The magnetization curve of the spin-(½, ½, 2) Heisenberg triangular tube

Each cell n ∈ ℤ has spins aₙ, bₙ and cₙ of lengths ½, ½ and 2 (ħ = 1), and

H = H₀ − h Sᶻ_total, with H₀ = Σₙ [aₙ·aₙ₊₁ + bₙ·bₙ₊₁ + cₙ·cₙ₊₁ + 0.25 (aₙ·bₙ + bₙ·cₙ + aₙ·cₙ)].

Bound M, the ground state's Sᶻ per cell, for h ≥ 0.

Bounds on energies, M and h are rounded outwards (lower ones down, upper ones up). Widths come from the printed bounds.

Let e(h) be the ground-state energy per cell. At h = 6, the translates of

K = a₂·a₃ + b₁·b₂ + c₁·c₂ + 0.25 a₂·b₂ + 0.1 b₁·c₁ + 0.15 b₂·c₂ + 0.25 a₂·c₂ − 5.1 aᶻ₂ − 0.9 aᶻ₃ − 2.9 bᶻ₁ − 3.1 bᶻ₂ − 2.9 cᶻ₁ − 3.1 cᶻ₂

add up to H. The lowest sectors of K begin at −13.024 for total Sᶻ = 2 (48 states), −13.878 for 3 (32), −14.2154 for 4 (17) and −14.074 for 5 (6). So e(6) ≥ −14.216.

Below, L ≤ e comes in the same way from clusters of up to eight spins, with optimized weights. These are separate certificates, which are not printed, and L(6) = −14.006 improves on the bound from K. A matrix-product state with ⟨H₀⟩ ≤ ε and magnetization m (both rounded safely) gives e ≤ U = ε − hm, rounded up. Reversing all spins shows that M ≥ 0 for h > 0. A ground state at h is a trial state at h′, so (h′ − h)M ≤ U(h) − L(h′), and the best h′ on each side gives the last column. A cluster certificate proves M = 3 for h > 8.272.

h | ε | m | U | L | proved M
0 | −5.901 | 0 | −5.901 | −6.416 | within ±0.61
0.75 | −5.7824 | 0.307 | −6.0126 | −6.512 | 0 to 0.89
1.5 | −5.365 | 0.6744 | −6.3766 | −6.81 | 0 to 1.29
2.25 | −4.5264 | 1.1194 | −7.045 | −7.34 | 0.35 to 1.67
3 | −3.5672 | 1.4895 | −8.0357 | −8.315 | 0.92 to 1.89
3.75 | −2.7782 | 1.7245 | −9.245 | −9.536 | 1.27 to 2.09
4.5 | −1.9445 | 1.9268 | −10.6151 | −10.87 | 1.53 to 2.27
5.25 | −0.992 | 2.1222 | −12.1335 | −12.369 | 1.73 to 2.42
6 | 0.1027 | 2.3168 | −13.7981 | −14.006 | 1.95 to 2.60
6.75 | 1.3546 | 2.5132 | −15.6095 | −15.756 | 2.16 to 2.73
7.5 | 2.7893 | 2.7145 | −17.5694 | −17.695 | 2.41 to 2.84
8.25 | 4.7795 | 2.9657 | −19.6875 | −19.6948 | 2.65 to 3
9 | 5.0625 | 3 | −21.9375 | −21.9375 | 3

The trial magnetization rises at every step of this grid until it saturates.

At h = 4.5, the rows 3 and 6 give (−8.315 + 10.6151)/1.5 ≤ M ≤ (−10.6151 + 14.006)/1.5. That interval depends on the cluster (a run of sites in the order a₁, b₁, c₁, a₂, …) as follows.

best of up to three clusters of each length, by the sum of both L | L(3) | L(6) | M(4.5) | width, as a part of saturation | time
a₁…c₂ | −8.876 | −14.215 | 1.15 to 2.40 | 42% | 0.1 s
c₁…c₃ | −8.318 | −14.007 | 1.53 to 2.27 | 25% | 1 s
first table (up to 8 spins) | −8.315 | −14.006 | 1.53 to 2.27 | 25% | 2 s

The rounded table can't prove an exactly flat plateau, but it limits how wide one can be. A state of magnetization M has ⟨H₀⟩ ≥ L + hM for every row of the first table. To be a ground state it must lie at or below every trial energy, which is possible only between the fields listed here for chosen values of M.

M | ⟨H₀⟩ ≥ | lowest h | highest h
0 | −6.416 | 0 | (−5.365 + 6.416)/0.6744 ≤ 1.56
1 | −5.09 | (−5.09 + 5.7824)/(1 − 0.307) ≥ 0.99 | (−3.5672 + 5.09)/(1.4895 − 1) ≤ 3.12
2 | −1.869 | (−1.869 + 3.5672)/(2 − 1.4895) ≥ 3.32 | (0.1027 + 1.869)/(2.3168 − 2) ≤ 6.23